From DQ towards DQG, one inequality at a time: HMgAlH₂ with Al–H at 1.9 Å, (4e, 7o)

The model geometry is planar C2v, with these bond lengths in Å: Mg–Al 2.74; Mg–H1 1.73; Al–H2, Al–H3 1.61. Angles: Al–Mg–H1 180°, H2–Al–Mg 124°. From there Al–H2 and Al–H3 are set to 1.9 Å, the pieces moving rigidly. H is the Coulomb Hamiltonian of 4 electrons in the 7 natural orbitals of a ¹A₁ CASSCF/def2-SVP solution, with 12 inner orbitals (8 a₁, 2 b₁, 2 b₂) kept full. This finite model is defined by its integrals in double precision, and its lower bounds say nothing about the continuum.

Orbitals (C2v labels; main atomic weights; outer means beyond the valence shells):
1 (a₁): σ(Al–H); H2/H3 1s 52%, Al 3p 24%
2 (b₂): σ(Al–H); H2/H3 1s 62%, Al 3p 37%
3 (a₁): σ*(Al–H); H2/H3 1s 47%, Al 3s 29%
4 (b₂): σ*(Al–H); Al 3p 56%, H2/H3 1s 37%
5 (b₁): Al 3pπ
6 (b₂): outer
7 (b₁): outer H2/H3 p

The determinant Φ with occupations |2200000⟩ lies at −443.0461 hartree. E is H's lowest singlet eigenvalue, in millihartree (mEh) from there, and −E will be called the correlation energy. Starting from the DQ lower bound, how much does each short violated inequality of type G buy?

Energy bounds are rounded outwards (lower ones down, upper ones up). The gaps and percentages that follow come from the printed numbers.

⟨H⟩ is linear in the one- and two-electron density matrices (the moments), so its minimum under conditions that every state obeys is a lower bound, here certified in interval arithmetic. The minimizing moments are called the optimum. With annihilators a, occupations n = a†a and their total N, ⟨B†B⟩ ≥ 0 for any linear combination B of monomials aa (D), a†a† (Q) or a†a (G). The moments are spin-invariant, and obey the sum rules ⟨X(N − 4)⟩ = ⟨XS_z⟩ = 0 for X = 1 or a†a.

Full CI (60 ¹A₁ functions) gives a state Ψ with the leading weights |2200000⟩ 0.958, |1111000⟩ 0.017, |2020000⟩ 0.0087, |0220000⟩ 0.0060, |2002000⟩ 0.0042, |0202000⟩ 0.0018 and occupations 1.961, 1.953, 0.048, 0.030, 0.004, 0.003, 0.000. Ψ proves E ≤ −42.598 and is numerically exact, so a lower bound's gap to that is its own slack. DQ gives E ≥ −59.75, a gap of 40% of the correlation energy, and DQG gives E ≥ −44.145 (3.6%, in 0.07 s). Each step below finds a few monomials that expose a violation in the last optimum, imposes the condition on all their combinations (a small block of its matrix), and minimizes again. Progress is given as a share of the way from DQ to DQG. Moments are uncertified, and those of the DQ optimum include the occupations 1.954, 1.946, 0.047, 0.031, 0.009, 0.012, 0.001.

Step 1. The optimum violates G on orbitals 1, 2 [σ(Al–H)]. Take B₁ = a†₂↑a₁↓ and B₂ = a†₁↑a₂↓.
rounded mean of | Ψ | DQ
B₁†B₁ = n₁↓(1−n₂↑) = n₁↓ − n₁↓n₂↑ | 0.014 | 0.006
B₂†B₂ = (1−n₁↑)n₂↓ = n₂↓ − n₁↑n₂↓ | 0.010 | 0.001
B₁†B₂ = a†₁↓a₂↑a†₁↑a₂↓ = −a†₁↑a†₁↓a₂↓a₂↑ | −0.011 | −0.018
In the last column the cross term's size exceeds the Cauchy–Schwarz limit √(0.006×0.001) = 0.002. For B = B₁ + B₂, ⟨B†B⟩ = 0.006 + 0.001 − 2×0.018 = −0.029, against 0.002 in Ψ. Then E ≥ −58.00, up by 1.75, and 11% of the way.

Step 2. The optimum violates G on orbitals 1 [σ(Al–H)] and 5 [Al 3pπ]. Take B₁ = a†₅↓a₁↓ and B₂ = a†₁↑a₅↑.
rounded mean of | Ψ | after step 1
B₁†B₁ = n₁↓(1−n₅↓) = n₁↓ − n₁↓n₅↓ | 0.981 | 0.970
B₂†B₂ = (1−n₁↑)n₅↑ = n₅↑ − n₁↑n₅↑ | 0.002 | 0.002
B₁†B₂ = a†₁↓a₅↓a†₁↑a₅↑ = a†₁↑a†₁↓a₅↓a₅↑ | −0.040 | −0.107
In the last column the cross term's size exceeds the Cauchy–Schwarz limit √(0.970×0.002) = 0.044. For B = B₁ + 6B₂, ⟨B†B⟩ = 0.970 + 36×0.002 − 12×0.107 = −0.242, against 0.573 in Ψ. Then E ≥ −57.18, up by 0.82, and 16% of the way.

Step 3. The optimum violates G on orbitals 1 [σ(Al–H)] and 3 [σ*(Al–H)]. Take B₁ = a†₃↑a₃↓ and B₂ = a†₁↑a₁↓.
rounded mean of | Ψ | after step 2
B₁†B₁ = (1−n₃↑)n₃↓ = n₃↓ − n₃↑n₃↓ | 0.009 | −0.001
B₂†B₂ = (1−n₁↑)n₁↓ = n₁↓ − n₁↑n₁↓ | 0.009 | −0.002
B₁†B₂ = a†₃↓a₃↑a†₁↑a₁↓ = a†₁↑a†₃↓a₃↑a₁↓ | −0.001 | 0.009
The last column's −0.002 for B₂ is already impossible, and the cross term makes it worse. For B = B₁ − B₂, ⟨B†B⟩ = −0.001 − 0.002 − 2×0.009 = −0.021, against 0.020 in Ψ. Then E ≥ −56.61, up by 0.57, and 20% of the way.

Step 4. The optimum violates G on orbitals 3, 4 [σ*(Al–H)]. Take B₁ = a†₄↑a₄↓ and B₂ = a†₃↑a₃↓.
rounded mean of | Ψ | after step 3
B₁†B₁ = (1−n₄↑)n₄↓ = n₄↓ − n₄↑n₄↓ | 0.009 | 0.004
B₂†B₂ = (1−n₃↑)n₃↓ = n₃↓ − n₃↑n₃↓ | 0.009 | 0.001
B₁†B₂ = a†₄↓a₄↑a†₃↑a₃↓ = a†₃↑a†₄↓a₄↑a₃↓ | −0.009 | −0.010
In the last column the cross term's size exceeds the Cauchy–Schwarz limit √(0.004×0.001) = 0.002. For B = B₁ + B₂, ⟨B†B⟩ = 0.004 + 0.001 − 2×0.010 = −0.015, against 0.000 in Ψ. Then E ≥ −55.24, up by 1.37, and 29% of the way.

Step 5. The optimum violates G on orbitals 1, 2 [σ(Al–H)] and 3, 4 [σ*(Al–H)]. Take B₁ = a†₄↓a₂↓, B₂ = a†₃↓a₁↓ and B₃ = a†₂↑a₄↑.
rounded mean of | Ψ | after step 4
B₁†B₁ = n₂↓(1−n₄↓) = n₂↓ − n₂↓n₄↓ | 0.971 | 0.972
B₂†B₂ = n₁↓(1−n₃↓) = n₁↓ − n₁↓n₃↓ | 0.968 | 0.969
B₃†B₃ = (1−n₂↑)n₄↑ = n₄↑ − n₂↑n₄↑ | 0.009 | 0.016
B₁†B₂ = a†₂↓a₄↓a†₃↓a₁↓ = −a†₂↓a†₃↓a₄↓a₁↓ | −0.009 | −0.001
B₁†B₃ = a†₂↓a₄↓a†₂↑a₄↑ = a†₂↑a†₂↓a₄↓a₄↑ | −0.065 | −0.112
B₂†B₃ = a†₁↓a₃↓a†₂↑a₄↑ = a†₁↓a†₂↑a₄↑a₃↓ | 0.067 | 0.121
For B = B₁ − B₂ + 6B₃, the last column gives ⟨B†B⟩ = 0.972 + 0.969 + 36×0.016 + 2×0.001 − 12×0.112 − 12×0.121 = −0.277, against 0.697 in Ψ. Then E ≥ −54.07, up by 1.17, and 36% of the way.

Step 6. The optimum violates G on orbitals 3, 4 [σ*(Al–H)]. Take B₁ = a†₄↑a₃↓ and B₂ = a†₃↑a₄↓.
rounded mean of | Ψ | after step 5
B₁†B₁ = n₃↓(1−n₄↑) = n₃↓ − n₃↓n₄↑ | 0.015 | 0.008
B₂†B₂ = (1−n₃↑)n₄↓ = n₄↓ − n₃↑n₄↓ | 0.006 | 0.002
B₁†B₂ = a†₃↓a₄↑a†₃↑a₄↓ = −a†₃↑a†₃↓a₄↓a₄↑ | −0.009 | −0.011
In the last column the cross term's size exceeds the Cauchy–Schwarz limit √(0.008×0.002) = 0.004. For B = B₁ + B₂, ⟨B†B⟩ = 0.008 + 0.002 − 2×0.011 = −0.012, against 0.003 in Ψ. Then E ≥ −53.79, up by 0.28, and 38% of the way.

Step 7. The optimum violates G on orbitals 3 [σ*(Al–H)] and 6 [outer]. Take B₁ = a†₆↓a₃↓ and B₂ = a†₃↑a₆↑.
rounded mean of | Ψ | after step 6
B₁†B₁ = n₃↓(1−n₆↓) = n₃↓ − n₃↓n₆↓ | 0.024 | 0.020
B₂†B₂ = (1−n₃↑)n₆↑ = n₆↑ − n₃↑n₆↑ | 0.001 | 0.001
B₁†B₂ = a†₃↓a₆↓a†₃↑a₆↑ = a†₃↑a†₃↓a₆↓a₆↑ | 0.005 | 0.011
For B = B₁ − 2B₂, the last column gives ⟨B†B⟩ = 0.020 + 4×0.001 − 4×0.011 = −0.020, against 0.008 in Ψ. Then E ≥ −52.87, up by 0.92, and 44% of the way.

Step 8. The optimum violates G on orbitals 1, 2 [σ(Al–H)] and 6 [outer]. Take B₁ = a†₂↓a₁↓ and B₂ = a†₁↑a₆↑.
rounded mean of | Ψ | after step 7
B₁†B₁ = n₁↓(1−n₂↓) = n₁↓ − n₁↓n₂↓ | 0.0227 | 0.0066
B₂†B₂ = (1−n₁↑)n₆↑ = n₆↑ − n₁↑n₆↑ | 0.0007 | 0.0051
B₁†B₂ = a†₁↓a₂↓a†₁↑a₆↑ = −a†₁↑a†₁↓a₆↑a₂↓ | 0.0001 | 0.0091
In the last column the cross term's size exceeds the Cauchy–Schwarz limit √(0.0066×0.0051) = 0.0058. For B = B₁ − B₂, ⟨B†B⟩ = 0.0066 + 0.0051 − 2×0.0091 = −0.0065, against 0.0232 in Ψ. Then E ≥ −52.80, up by 0.07, and 45% of the way.

Step 9. The optimum violates G on orbital 6 [outer]. For B = a†₆↑a₆↓, B†B = (1−n₆↑)n₆↓ = n₆↓ − n₆↑n₆↓ has the rounded mean 0.000 in Ψ, but −0.002 in that optimum. Then E ≥ −52.34, up by 0.46, and 47% of the way.

Step 10. The optimum violates G on orbitals 1, 2 [σ(Al–H)] and 6 [outer]. Take B₁ = a†₂↑a₁↓, B₂ = a†₁↑a₂↓ and B₃ = a†₁↑a₆↓.
rounded mean of | Ψ | after step 9
B₁†B₁ = n₁↓(1−n₂↑) = n₁↓ − n₁↓n₂↑ | 0.0142 | 0.0084
B₂†B₂ = (1−n₁↑)n₂↓ = n₂↓ − n₁↑n₂↓ | 0.0102 | 0.0059
B₃†B₃ = (1−n₁↑)n₆↓ = n₆↓ − n₁↑n₆↓ | 0.0006 | 0.0052
B₁†B₂ = a†₁↓a₂↑a†₁↑a₂↓ = −a†₁↑a†₁↓a₂↓a₂↑ | −0.0108 | −0.0070
B₁†B₃ = a†₁↓a₂↑a†₁↑a₆↓ = −a†₁↑a†₁↓a₆↓a₂↑ | −0.0001 | −0.0077
B₂†B₃ = (1 − n₁↑)a†₂↓a₆↓ | 0.0001 | −0.0014
For B = B₁ + B₂ + B₃, the last column gives ⟨B†B⟩ = 0.0084 + 0.0059 + 0.0052 − 2×0.0070 − 2×0.0077 − 2×0.0014 = −0.0127, against 0.0034 in Ψ. Then E ≥ −51.90, up by 0.44, and 50% of the way.

Some later steps, taken in the same way:
step | type | the block's lowest eigenvalue | E ≥ | of the way | gap over −E
15 | G | −0.00095 | −51.29 | 54% | 20%
20 | G | −0.00062 | −51.15 | 55% | 20%
30 | G | −0.00019 | −50.88 | 57% | 19%
40 | G | −0.00010 | −50.46 | 60% | 18%

At step 10, withdrawing the block of step 1, 2, 3, 4, 5, 6, 7, 8, 9 or 10 would cost under 0.01, 0.73, under 0.01, 1.46, 1.87, 0.57, 1.00, under 0.01, 0.47 or 0.44 mEh. After step 40, the whole matrix still has an eigenvalue of −0.050 in G.